A ferromagnet with one antiferromagnetic bond on a graph of eight sites and eleven bonds

For spins ½, Dᵢⱼ = 1/4 − Sᵢ·Sⱼ projects a pair on its singlet. Up to which K is the polarized state, of energy 0, a ground state?
  (a) H = D₁₂ + D₁₃ + D₁₄ + D₂₅ + D₂₆ + D₃₄ + D₄₇ + D₅₈ + D₆₈ + D₇₈ − K·D₃₇
  (b) H = 4D₁₂ + D₁₃ + D₁₄ + D₂₅ + D₂₆ + D₃₇ + D₄₇ + D₅₈ + D₆₈ + 4D₇₈ − K·D₃₄
  (c) H = D₁₂ + 4D₁₃ + 4D₁₄ + D₂₅ + D₂₆ + 4D₃₄ + 4D₃₇ + D₅₈ + D₆₈ + D₇₈ − K·D₄₇
  (d) H = D₁₂ + D₁₃ + D₁₄ + D₂₆ + D₃₄ + D₃₇ + D₄₇ + D₅₈ + D₆₈ + D₇₈ − K·D₂₅

Bounds are rounded outwards (lower ones down, upper ones up).

(a) By the octopus inequality of Caputo, Liggett and Richthammer, a star of positive couplings obeys Σᵢ JᵢDₖᵢ ≥ Σ JᵢJⱼDᵢⱼ/ΣJ, summed over the pairs of its ends, just as a star of conductances equals a mesh. Remove sites 5, 6, 2, 8, 1 and 4 in turn:
  D₂₅ + D₅₈ ≥ (1/2)D₂₈
  D₂₆ + D₆₈ ≥ (1/2)D₂₈, making D₂₈
  D₁₂ + D₂₈ ≥ (1/2)D₁₈
  (1/2)D₁₈ + D₇₈ ≥ (1/3)D₁₇
  D₁₃ + D₁₄ + (1/3)D₁₇ ≥ (3/7)D₃₄ + (1/7)D₃₇ + (1/7)D₄₇, making (10/7)D₃₄ and (8/7)D₄₇
  (10/7)D₃₄ + (8/7)D₄₇ ≥ (40/63)D₃₇, making (7/9)D₃₇
So H ≥ (7/9 − K)D₃₇, whatever the number of flipped spins.

One flipped spin with amplitudes cᵢ has 2⟨ψ|Dᵢⱼ|ψ⟩ = (cᵢ − cⱼ)². Take the network's voltages, in reverse order: c₃ = 9, c₇ = 0,
  c₄ = (5c₃ + 4c₇)/9 = 5
  c₁ = (3c₃ + 3c₄ + c₇)/7 = 6
  c₈ = (2c₇ + c₁)/3 = 2
  c₂ = (c₁ + c₈)/2 = 4
  c₆ = (c₂ + c₈)/2 = 3
  c₅ = (c₂ + c₈)/2 = 3
Then 2⟨ψ|H|ψ⟩ = 2² + 3² + 1² + 1² + 1² + 4² + 5² + 1² + 1² + 2² − 9²K = 63 − 81K. The threshold is exactly K = 7/9 ≈ 0.7778.

Subtracting the mean of c leaves this unchanged, and makes the squared norm 180 − 32²/8 = 52. At K = 1, then, the ground-state energy is at least 7/9 − 1 = −2/9 ≥ −0.2223 and at most (63 − 81)/(2·52) = −9/52 ≤ −0.1730. Numerically (uncertified) it is −0.183.

(b) Remove sites 5, 6, 2, 8, 1 and 7 in turn:
  D₂₅ + D₅₈ ≥ (1/2)D₂₈
  D₂₆ + D₆₈ ≥ (1/2)D₂₈, making D₂₈
  4D₁₂ + D₂₈ ≥ (4/5)D₁₈
  (4/5)D₁₈ + 4D₇₈ ≥ (2/3)D₁₇
  D₁₃ + D₁₄ + (2/3)D₁₇ ≥ (3/8)D₃₄ + (1/4)D₃₇ + (1/4)D₄₇, making (5/4)D₃₇ and (5/4)D₄₇
  (5/4)D₃₇ + (5/4)D₄₇ ≥ (5/8)D₃₄, making D₃₄
So H ≥ (1 − K)D₃₄.

The voltages are c₃ = 2, c₄ = 0,
  c₇ = (c₃ + c₄)/2 = 1
  c₁ = (3c₃ + 3c₄ + 2c₇)/8 = 1
  c₈ = (5c₇ + c₁)/6 = 1
  c₂ = (4c₁ + c₈)/5 = 1
  c₆ = (c₂ + c₈)/2 = 1
  c₅ = (c₂ + c₈)/2 = 1
Then 2⟨ψ|H|ψ⟩ = 1² + 1² + 1² + 1² − 2²K = 4 − 4K. The threshold is exactly K = 1.

The squared norm becomes 10 − 8²/8 = 2. At K = 2, then, the ground-state energy is at least 1 − 2 = −1 and at most (4 − 8)/(2·2) = −1. Numerically it is −1.000.

(c) Remove sites 5, 6, 2, 8, 1 and 3 in turn:
  D₂₅ + D₅₈ ≥ (1/2)D₂₈
  D₂₆ + D₆₈ ≥ (1/2)D₂₈, making D₂₈
  D₁₂ + D₂₈ ≥ (1/2)D₁₈
  (1/2)D₁₈ + D₇₈ ≥ (1/3)D₁₇
  4D₁₃ + 4D₁₄ + (1/3)D₁₇ ≥ (48/25)D₃₄ + (4/25)D₃₇ + (4/25)D₄₇, making (148/25)D₃₄ and (104/25)D₃₇
  (148/25)D₃₄ + (104/25)D₃₇ ≥ (3848/1575)D₄₇, making (164/63)D₄₇
So H ≥ (164/63 − K)D₄₇.

The voltages are c₄ = 63, c₇ = 0,
  c₃ = (37c₄ + 26c₇)/63 = 37
  c₁ = (12c₃ + 12c₄ + c₇)/25 = 48
  c₈ = (2c₇ + c₁)/3 = 16
  c₂ = (c₁ + c₈)/2 = 32
  c₆ = (c₂ + c₈)/2 = 24
  c₅ = (c₂ + c₈)/2 = 24
Then 2⟨ψ|H|ψ⟩ = 16² + 4·11² + 4·15² + 8² + 8² + 4·26² + 4·37² + 8² + 8² + 16² − 63²K = 10332 − 3969K. The threshold is exactly K = 164/63 ≈ 2.6032.

The squared norm becomes 10074 − 244²/8 = 2632. At K = 3, then, the ground-state energy is at least 164/63 − 3 = −25/63 ≥ −0.3969 and at most (10332 − 11907)/(2·2632) = −225/752 ≤ −0.2992. Numerically it is −0.320.

(d) Remove sites 6, 1, 3, 4, 7 and 8 in turn:
  D₂₆ + D₆₈ ≥ (1/2)D₂₈
  D₁₂ + D₁₃ + D₁₄ ≥ (1/3)D₂₃ + (1/3)D₂₄ + (1/3)D₃₄, making (4/3)D₃₄
  (1/3)D₂₃ + (4/3)D₃₄ + D₃₇ ≥ (1/6)D₂₄ + (1/8)D₂₇ + (1/2)D₄₇, making (1/2)D₂₄ and (3/2)D₄₇
  (1/2)D₂₄ + (3/2)D₄₇ ≥ (3/8)D₂₇, making (1/2)D₂₇
  (1/2)D₂₇ + D₇₈ ≥ (1/3)D₂₈, making (5/6)D₂₈
  (5/6)D₂₈ + D₅₈ ≥ (5/11)D₂₅
So H ≥ (5/11 − K)D₂₅.

The voltages are c₂ = 11, c₅ = 0,
  c₈ = (6c₅ + 5c₂)/11 = 5
  c₇ = (2c₈ + c₂)/3 = 7
  c₄ = (3c₇ + c₂)/4 = 8
  c₃ = (4c₄ + 3c₇ + c₂)/8 = 8
  c₁ = (c₂ + c₃ + c₄)/3 = 9
  c₆ = (c₂ + c₈)/2 = 8
Then 2⟨ψ|H|ψ⟩ = 2² + 1² + 1² + 3² + 1² + 1² + 5² + 3² + 2² − 11²K = 55 − 121K. The threshold is exactly K = 5/11 ≈ 0.4545.

The squared norm becomes 468 − 56²/8 = 76. At K = 1, then, the ground-state energy is at least 5/11 − 1 = −6/11 ≥ −0.5455 and at most (55 − 121)/(2·76) = −33/76 ≤ −0.4342. Numerically it is −0.467.